A spin-4 Bose gas with collision energies 0, 5, 0, 3, 5: bounds for all particle numbers

N bosons of spin f = 4 share one spatial mode, so each has 9 states. With n_F the number of pairs of total spin F = 0, 2, 4, 6, 8,
H = 5 n₂ + 3 n₆ + 5 n₈.
Bound the ground-state energy E_N for every N, and the energy per pair e = lim 2E_N/N².

Bounds are rounded outwards (lower ones down, upper ones up). Pair fractions are rounded to sum to 1.

The energy per pair is linear in the fractions x_F of pairs with each F, and any condensate bounds it from above. In one Zeeman state the x_F are squared Clebsch–Gordan coefficients, and the energies are about 5 for |4⟩, 4.067 for |3⟩, 2.917 for |2⟩, 3.677 for |1⟩ and 3.231 for |0⟩. The lowest has x = (0, 0, 45/143, 14/55, 28/65). Among all superpositions of two Zeeman states, the following have the two lowest interior minima. The state √p |4⟩ + √(1 − p) |−2⟩ has 5 p² + (2086/715) (1 − p)² + (1174/429) p(1 − p), which is at most 2.455 at p = 0.299. The state √p |3⟩ + √(1 − p) |−3⟩ has at most (61/15) p² + (61/15) (1 − p)² + 2.2046 p(1 − p), which is at most 2.585 at p = 1/2. Varying all 9 amplitudes gives e ≤ 2.417, with x ≈ (0, 0.0462, 0.4262, 0.2263, 0.3013).

For k = 1, …, 8, the rank-k multipole's square, N + 2 Σ R_k(F) n_F with the 6j symbol R_k(F) = 9{4 4 F; 4 4 k}, isn't negative. So G_k = Σ R_k(F) x_F ≥ −1/(N − 1), which tends to 0. Minimizing over the x_F under such conditions bounds e from below. Start from e ≥ 0 at x₀ = 1, and each time impose the violated one that gains most. Bounds come from the unrounded minima.
1. G₁ = (−20 x₀ − 17 x₂ − 10 x₄ + x₆ + 16 x₈)/20 is −1 there. Imposing G₁ ≥ 0 gives e ≥ 1.923, at x₄ = 8/13 and x₈ = 5/13. In its place, G₅ (which was −1.0) would give 1.223, G₃ (which was −1.0) would give no gain and G₇ (which was −1.0) would give no gain.
2. G₅ = (−572 x₀ + 247 x₂ − 166 x₄ + 241 x₆ + 16 x₈)/572 is −0.168 there. Imposing G₅ ≥ 0 gives e ≥ 2.180, at x₄ = 64/143, x₆ = 16/55 and x₈ = 17/65. In its place, G₄ (which was −0.11) would give 2.072.
3. G₂ = (1540 x₀ + 883 x₂ − 230 x₄ − 791 x₆ + 784 x₈)/1540 is −0.0831 there. Imposing G₂ ≥ 0 gives e ≥ 2.416, at x₂ ≈ 0.046, x₄ ≈ 0.426, x₆ ≈ 0.226 and x₈ ≈ 0.302.
All 8 now hold. As Σ x_F = 1,
5 x₂ + 3 x₆ + 5 x₈ = 108841/45045 + (97/77) G₁ + (493/105) G₅ + (332/117) G₂ + (319/455) x₀,
so for every N, (108841/45045) N(N − 1) − (396062/45045) N ≤ 2E_N ≤ 2.417 N(N − 1).

Before rounding, the two sides agree within 10⁻⁵, so no condensate beats the best one found by more than that, while the mean over all pair states is 149/45. Unrounded, the best condensate has G₁ ≈ 0, G₂ ≈ 0, G₃ ≈ 0.23, G₄ ≈ 0.0047, G₅ ≈ 0, G₆ ≈ 0.18, G₇ ≈ 0.19, G₈ ≈ 0.067.

At finite N, the bounds on E_N are:
N | ≥ (same certificate) | ≥ (linear program at this N) | ≤ (diagonalization) | ≤ (condensate)
6 | 9.8 | 17.6 | 22.2 | 36.3
8 | 32.4 | 41.0 | 51.6 | 67.7
9 | 47.4 | 55.9 | 66.4 | 87.1
12 | 106.7 | 113.8 | 132.7 | 159.6
16 | 219.6 | 221.6 | 257.5 | 290.1